Testing nine moments of two boson modes

The a are boson annihilation operators. Does any state have these means?
  (a) ⟨a₁a₂⟩ = 0.3, ⟨a₁†a₁⟩ = 1.25, ⟨a₂†a₁⟩ = −0.15, ⟨a₂†a₂⟩ = 0.45, ⟨a₁†²a₁²⟩ = 0.8, ⟨a₁†a₁²a₂⟩ = 0, ⟨a₂†a₁²a₂⟩ = 0, ⟨a₁†a₂†a₁²⟩ = −0.4, ⟨a₁†a₂†a₁a₂⟩ = 0.2
  (b) ⟨a₁a₂⟩ = 0.08, ⟨a₁†a₁⟩ = 1.48, ⟨a₂†a₁⟩ = −0.16, ⟨a₂†a₂⟩ = 0.2, ⟨a₁†²a₁²⟩ = 1.44, ⟨a₁†a₁²a₂⟩ = 0, ⟨a₂†a₁²a₂⟩ = 0, ⟨a₁†a₂†a₁²⟩ = −0.24, ⟨a₁†a₂†a₁a₂⟩ = 0.04
  (c) ⟨a₁a₂⟩ = 0, ⟨a₁†a₁⟩ = 0.25, ⟨a₂†a₁⟩ = 0.3, ⟨a₂†a₂⟩ = 1.9, ⟨a₁†²a₁²⟩ = 0, ⟨a₁†a₁²a₂⟩ = 0.1, ⟨a₂†a₁²a₂⟩ = −0.1, ⟨a₁†a₂†a₁²⟩ = 0, ⟨a₁†a₂†a₁a₂⟩ = 0.05
  (d) ⟨a₁a₂⟩ = −0.1, ⟨a₁†a₁⟩ = 1.05, ⟨a₂†a₁⟩ = −0.4, ⟨a₂†a₂⟩ = 0.4, ⟨a₁†²a₁²⟩ = 0.1, ⟨a₁†a₁²a₂⟩ = 0, ⟨a₂†a₁²a₂⟩ = 0.1, ⟨a₁†a₂†a₁²⟩ = −0.2, ⟨a₁†a₂†a₁a₂⟩ = 0.4

(a) For A = x₁ + x₂·a₁†a₁ + x₃·a₁†a₂ + x₄·a₁a₂ with real x, every state has ⟨A†A⟩ = xᵀMx ≥ 0. Here Mᵢⱼ is the real part of ⟨Oᵢ†Oⱼ⟩, for the operators O in A. The given means are real, so the adjoint of each operator has the same mean:
  M₁₁ = 1; M₁₂ = ⟨a₁†a₁⟩; M₁₃ = ⟨a₂†a₁⟩; M₁₄ = ⟨a₁a₂⟩
  M₂₂ = ⟨a₁†a₁⟩ + ⟨a₁†²a₁²⟩; M₂₃ = ⟨a₂†a₁⟩ + ⟨a₁†a₂†a₁²⟩; M₂₄ = ⟨a₁†a₁²a₂⟩
  M₃₃ = ⟨a₂†a₂⟩ + ⟨a₁†a₂†a₁a₂⟩; M₃₄ = ⟨a₂†a₁²a₂⟩
  M₄₄ = ⟨a₁†a₂†a₁a₂⟩
With the given numbers, M = [[1, 1.25, −0.15, 0.3], [1.25, 2.05, −0.55, 0], [−0.15, −0.55, 0.65, 0], [0.3, 0, 0, 0.2]]. No principal 2 × 2 minor is negative. Completing squares,
  20xᵀMx = (3x₁ + 2x₄)² + (1/11)(11x₁ + 25x₂ − 3x₃)² + (2/737)(−23x₂ + 67x₃)² − (1156/67)x₂².

The squared forms are independent, so a negative coefficient makes xᵀMx negative for some x, and no state has these means. For example, A = 2 − 2a₁a₂ − a₁†a₂ − a₁†a₁ demands 4 − 8⟨a₁a₂⟩ − 2⟨a₂†a₁⟩ − 3⟨a₁†a₁⟩ + ⟨a₂†a₂⟩ + 4⟨a₂†a₁²a₂⟩ + 5⟨a₁†a₂†a₁a₂⟩ + 4⟨a₁†a₁²a₂⟩ + 2⟨a₁†a₂†a₁²⟩ + ⟨a₁†²a₁²⟩ ≥ 0, but 4 − 8·0.3 − 2·(−0.15) − 3·1.25 + 0.45 + 5·0.2 + 2·(−0.4) + 0.8 = −0.4.

(b) With the given numbers, M = [[1, 1.48, −0.16, 0.08], [1.48, 2.92, −0.4, 0], [−0.16, −0.4, 0.24, 0], [0.08, 0, 0, 0.04]]. Completing squares,
  25xᵀMx = (2x₁ + x₄)² + (2/3)(−2x₁ − 5x₂ + 3x₃)² + (1/3)(7x₁ + 13x₂)² + 2x₁².

No square has a negative coefficient, which proves nothing by itself. But the means are those of (−2 − a₁†a₂† + 3a₁†² − a₂†²)|0⟩, of squared norm 25.

(c) With the given numbers, M = [[1, 0.25, 0.3, 0], [0.25, 0.25, 0.3, 0.1], [0.3, 0.3, 1.95, −0.1], [0, 0.1, −0.1, 0.05]]. Completing squares,
  20xᵀMx = (2x₂ − 2x₃ + x₄)² + (5x₁ + x₂ + 10x₃)² − (1/5)(5x₁ + 44x₃)² + (1611/5)x₃².

No state has these means: A = 1 + 5a₁a₂ + a₁†a₂ − 3a₁†a₁ demands 1 + 10⟨a₁a₂⟩ − 4⟨a₂†a₁⟩ + 3⟨a₁†a₁⟩ + ⟨a₂†a₂⟩ + 10⟨a₂†a₁²a₂⟩ + 26⟨a₁†a₂†a₁a₂⟩ − 30⟨a₁†a₁²a₂⟩ − 6⟨a₁†a₂†a₁²⟩ + 9⟨a₁†²a₁²⟩ ≥ 0, but 1 − 4·0.3 + 3·0.25 + 1.9 + 10·(−0.1) + 26·0.05 − 30·0.1 = −0.25.

(d) With the given numbers, M = [[1, 1.05, −0.4, −0.1], [1.05, 1.15, −0.6, 0], [−0.4, −0.6, 0.8, 0.1], [−0.1, 0, 0.1, 0.4]]. Completing squares,
  20xᵀMx = (1/2)(−x₁ + x₃ + 4x₄)² + (3/26)(13x₁ + 14x₂ − 5x₃)² + (1/65)(5x₂ − 51x₃)² − (137/5)x₃².

No state has these means: A = 3 + a₁a₂ − a₁†a₂ − 3a₁†a₁ demands 9 + 6⟨a₁a₂⟩ − 9⟨a₁†a₁⟩ + ⟨a₂†a₂⟩ − 2⟨a₂†a₁²a₂⟩ + 2⟨a₁†a₂†a₁a₂⟩ − 6⟨a₁†a₁²a₂⟩ + 6⟨a₁†a₂†a₁²⟩ + 9⟨a₁†²a₁²⟩ ≥ 0, but 9 + 6·(−0.1) − 9·1.05 + 0.4 − 2·0.1 + 2·0.4 + 6·(−0.2) + 9·0.1 = −0.35.